Bounds on the spread of a π₂ hole in 1,8-naphthyridine

1,8-Naphthyridine, C₈H₆N₂, has the SMILES c1cnc2ncccc2c1, whose order numbers its heavy atoms. It is held planar, with these (y, z) in Å and their images under y → −y: C1 (2.40, −0.39), C2 (2.29, 1.03), N3 (1.15, 1.69), C4 (0, 0.97), C8 (−1.25, −1.13), C9 (0, −0.47). Hydrogens lie on the outer bisectors, with C–H = 1.09 Å. Ĥ is the Coulomb Hamiltonian of 8 of its 10 valence π electrons (60 electrons in all are frozen) in 8 orbitals: π₂² π₃² π₄² π₅² of Hartree–Fock (RHF) in 6-31G, and the lowest 4 of the 5 virtual π combinations closest to the STO-3G space. Its rounded integrals define a finite-basis problem, not the continuum one. Energies are in eV, with totals counted from E(RHF) = −415.159 Eh. The Fock levels are π₂ −13.31 (19% each on C2 and C6), π₃ −11.99 (18% each on C10 and C8), π₄ −9.28, π₅ −9.28, π₆ 3.60 (19% each on C10 and C8), π₇ 4.91 (23% on C4), π₈ 6.88 (16% each on C10 and C8) and π₉ 9.36 (18% each on C1 and C7). Percentages are uncertified weights of orbitals on atoms and, below, of vectors in excitations i → a of the RHF determinant (only the largest are listed).

ψ is the lowest of 900 ¹A₁ states (in C₂v). An electron is suddenly removed from π₂. Bound the probability F(t) that the ion is left less than t above ψ, from k Lanczos steps on the normalized hole state. Their diagonal and off-diagonal elements a_k and b_k are fixed by its first 2k energy moments (ψ comes from an untimed, verified diagonalization). Bounds are rounded outwards. Widths are taken from the printed bounds; other table entries, intermediate steps and diagnostics use unrounded values.

The π₂ spin orbital has occupation 0.9823, and its hole spreads over 1176 ²A₂ states with mean a₁ = 13.652, against Koopmans' 13.31. The variance, b₁² = 2.758², is 22% π₄ π₅ → π₇, 15% π₅² → π₆ and 15% π₃ π₄ → π₈. By Cantelli, F(10) ≤ 2.758²/(2.758² + 3.652²) ≈ 0.364 and F(22) ≥ 8.348²/(2.758² + 8.348²) ≈ 0.901.

With a₂ = 20.803 and b₂ = 5.480, the orthonormal polynomials at t = 16 are p₁ = 2.348/2.758 = 0.8513 and p₂ = (−4.803×0.8513 − 2.758)/5.480 = −1.2494. So a line at 16 can hold at most 1/(1 + 0.8513² + 1.2494²) ≈ 0.305. It does so when the Lanczos matrix is extended to 3×3 with the diagonal element 16 − 5.480×0.8513/(−1.2494) ≈ 19.7, which gives the rounded weights 0.6682 at 12.1, 0.3044 at 16 and 0.0274 at 26.1. By the Chebyshev–Markov–Stieltjes inequalities, its weight below t, without and with that line, encloses the true one: F(16) is in [0.668, 0.973]. No gap is needed.

The chain goes on with (a, b) = (30.3, 8.0), (35.1, 13.2), …, and 32 steps take 22 ms. The table bounds F(t), and its last row the most that any cell of a fine partition of the energy axis can hold:
t | k = 1 | k = 2 | k = 4 | k = 8 | k = 16 | k = 32
10 | [0, 0.364] | [0, 0.140] | [0, 0.013] | [0, 0.001] | [0, 0.001] | [0, 0.001]
12 | [0, 0.737] | [0, 0.638] | [0, 0.375] | [0, 0.115] | [0, 0.010] | [0, 0.001]
13 | [0, 0.948] | [0.006, 0.930] | [0.340, 0.856] | [0.663, 0.822] | [0.787, 0.805] | [0.800, 0.801]
14 | [0.015, 1] | [0.265, 0.955] | [0.687, 0.867] | [0.771, 0.832] | [0.798, 0.811] | [0.800, 0.801]
15 | [0.192, 1] | [0.525, 0.965] | [0.759, 0.881] | [0.789, 0.849] | [0.800, 0.829] | [0.823, 0.824]
16 | [0.419, 1] | [0.668, 0.973] | [0.786, 0.903] | [0.797, 0.878] | [0.807, 0.849] | [0.823, 0.824]
18 | [0.712, 1] | [0.795, 0.989] | [0.813, 0.974] | [0.820, 0.965] | [0.834, 0.953] | [0.878, 0.933]
22 | [0.901, 1] | [0.901, 1] | [0.946, 0.998] | [0.955, 0.997] | [0.965, 0.994] | [0.976, 0.988]
any one line | ≤ 1 | ≤ 0.93 | ≤ 0.84 | ≤ 0.82 | ≤ 0.81 | ≤ 0.81

Diagonalization (uncertified) finds the main lines 0.80 at 12.42 (74% π₂ hole), 0.023 at 14.80 (57% π₄² → π₆), 0.061 at 17.59 (24% π₄ π₅ → π₇) and 0.025 at 18.18 (17% π₃ π₄ → π₇). The widest interval left, at t = 18, is 0.18 eV from the line at 18.18. By k = 32, at least 19% of the π₂ hole is provably outside its strongest line.

For each hole, the same bounds on F at a window's two ends bound the weight in it:
hole | occupation | a₁ | b₁ | k | heaviest Ritz line | window | weight in it
π₂ | 0.982 | 13.65 | 2.76 | 32 | 0.800 at 12.42 | 10 to 14 | [0.799, 0.801]
π₃ | 0.976 | 12.46 | 2.51 | 32 | 0.916 at 11.79 | 10 to 14 | [0.916, 0.917]
π₄ | 0.957 | 10.04 | 2.93 | 32 | 0.944 at 9.37 | 7 to 11 | [0.943, 0.944]
π₅ | 0.966 | 9.90 | 2.43 | 32 | 0.962 at 9.44 | 7 to 11 | [0.961, 0.963]